Charge transfer with three strictly correlated electrons on 7 sites of a Lieb lattice

A finite lattice model has three electrons, at most one per site. The sites are A (2,0), B (0,1), C (1,1), D (2,1), E (4,1), F (2,2), G (4,2):

      A
  B C D   E
      F   G

The Coulomb pair energy 60/r is rounded to w = 60, 42, 30, 27, 21, 20, 19, 15, 15 at squared distances r² = 1, 2, 4, 5, 8, 9, 10, 16, 17. For 0 ≤ x ≤ 0.9 the mean occupations are ρ = A 0.05 + x, B 0.35, C 0.9 − x, D 0.4, E x, F 0.3, G 1 − x. A plan is a mixture of configurations (lists of occupied sites) with these means, and V(x) is the least mean repulsion of any plan.

The pair energies are
   B  C  D  E  F  G
A 27 42 60 27 30 21
B    60 30 15 27 15
C       60 20 42 19
D          30 60 27
E             27 60
F                30

Lower bounds. For a potential u on the sites, let c be the least of repulsion minus summed u over the 35 configurations. Averaging over a plan gives V(x) ≥ c + Σ u_i ρ_i(x), a line of slope u_A + u_E − u_C − u_G. Each u below is optimal at the stated x, and a configuration that attains c is in brackets.
1. At x = 0, u = (0, 12, 46, 24, 9, 9, 11) has c = 82 − 57 = 25 (ACG) and Σuρ = 68.9 − 48x, so V ≥ 93.9 − 48x.
2. At x = 0.9, u = (42, 0, 20, 48, 29, 15, 20) has c = 69 − 71 = −2 (ABE) and Σuρ = 63.8 + 31x, so V ≥ 61.8 + 31x.
3. Lines 1 and 2 cross at x ≈ 0.41, where u = (29, 0, 34, 53, 32, 33, 29) has c = 82 − 92 = −10 (ACG) and Σuρ = 92.15 − 2x, so V ≥ 82.15 − 2x.
4. Lines 1 and 3 cross at x ≈ 0.26, where u = (24, 0, 34, 48, 22, 33, 24) has c = 82 − 82 = 0 (ACG) and Σuρ = 84.9 − 12x, so V ≥ 84.9 − 12x.
5. Lines 2 and 3 cross at x ≈ 0.62, where u = (36, 0, 19, 45, 21, 18, 18) has c = 63 − 54 = 9 (ABG) and Σuρ = 60.3 + 20x, so V ≥ 69.3 + 20x.
6. Lines 3 and 5 cross at x ≈ 0.58, where u = (36, 0, 34, 60, 39, 33, 36) has c = 82 − 106 = −24 (ACG) and Σuρ = 102.3 + 5x, so V ≥ 78.3 + 5x.
7. Lines 2 and 5 cross at x ≈ 0.68, where u = (40, 0, 20, 46, 22, 15, 15) has c = 69 − 62 = 7 (ABE) and Σuρ = 57.9 + 27x, so V ≥ 64.9 + 27x.
8. Lines 5 and 7 cross at x ≈ 0.63, where u = (39, 0, 19, 45, 21, 15, 15) has c = 69 − 60 = 9 (ABE) and Σuρ = 56.55 + 26x, so V ≥ 65.55 + 26x.

Upper bounds. At both ends, and wherever the highest line changes, a plan attains it:
x = 0: 0.3 CDG + 0.3 CFG + 0.25 BCG + 0.1 BDG + 0.05 ACG costs 0.3·106 + 0.3·91 + 0.25·94 + 0.1·72 + 0.05·82 = 93.9.
Lines 1 and 4, x = 9/36 = 0.25: 0.35 BDG + 0.3 ACG + 0.25 CEF + 0.05 CDG + 0.05 CFG costs 0.35·72 + 0.3·82 + 0.25·89 + 0.05·106 + 0.05·91 = 81.9.
Lines 4 and 3, x = 2.75/10 = 0.275: 0.35 BDG + 0.3 ACG + 0.275 CEF + 0.05 CDG + 0.025 AFG costs 0.35·72 + 0.3·82 + 0.275·89 + 0.05·106 + 0.025·81 = 81.6.
Lines 3 and 6, x = 3.85/7 = 0.55: 0.3 ACG + 0.3 AEF + 0.25 BDE + 0.1 BDG + 0.05 CDG costs 0.3·82 + 0.3·84 + 0.25·75 + 0.1·72 + 0.05·106 = 81.05.
Lines 6 and 5, x = 9/15 = 0.6: 0.3 ACG + 0.3 AEF + 0.3 BDE + 0.05 ADG + 0.05 BDG costs 0.3·82 + 0.3·84 + 0.3·75 + 0.05·108 + 0.05·72 = 81.3.
Lines 5 and 8, x = 3.75/6 = 0.625: 0.325 BDE + 0.3 AEF + 0.275 ACG + 0.075 ADG + 0.025 ABG costs 0.325·75 + 0.3·84 + 0.275·82 + 0.075·108 + 0.025·63 = 81.8.
Lines 8 and 7, x = 0.65: 0.3 AEF + 0.3 BDE + 0.25 ACG + 0.1 ADG + 0.05 ABE costs 0.3·84 + 0.3·75 + 0.25·82 + 0.1·108 + 0.05·69 = 82.45.
Lines 7 and 2, x = 3.1/4 = 0.775: 0.3 AEF + 0.225 ADG + 0.175 ABE + 0.175 BDE + 0.125 ACE costs 0.3·84 + 0.225·108 + 0.175·69 + 0.175·75 + 0.125·89 = 85.825.
x = 0.9: 0.3 ABE + 0.3 AEF + 0.25 ADE + 0.1 ADG + 0.05 BDE costs 0.3·69 + 0.3·84 + 0.25·117 + 0.1·108 + 0.05·75 = 89.7.
Mixing neighbouring plans attains it in between, so V is exact throughout. Its greatest sag below its end-to-end chord is 11.02, and relative to that the largest gap was 63% with 2 lines, 6.5% with 3 or 4, 3.4% with 5 or 6 and 0.19% with 7.

At a kink two potentials are optimal, so their difference stops a combination of counts n from fluctuating:
x | slope | in every optimal plan
0.25 | −48 → −12 | 36n(BC) + 11n(EG) = 47
0.275 | −12 → −2 | 2n(E) + n(ADG) = 2
0.55 | −2 → 5 | n(BCF) = 1
0.6 | 5 → 20 | 5n(AB) − n(EG) = 4
0.625 | 20 → 26 | n(A) − n(FG) = 0
0.65 | 26 → 27 | n(BFG) = 1
0.775 | 27 → 31 | 7n(E) + 5n(G) + 2n(AD) = 9, and also n(ADE) = 2
For any bias b between −48 and −12, V(x) − bx is least at x = 0.25.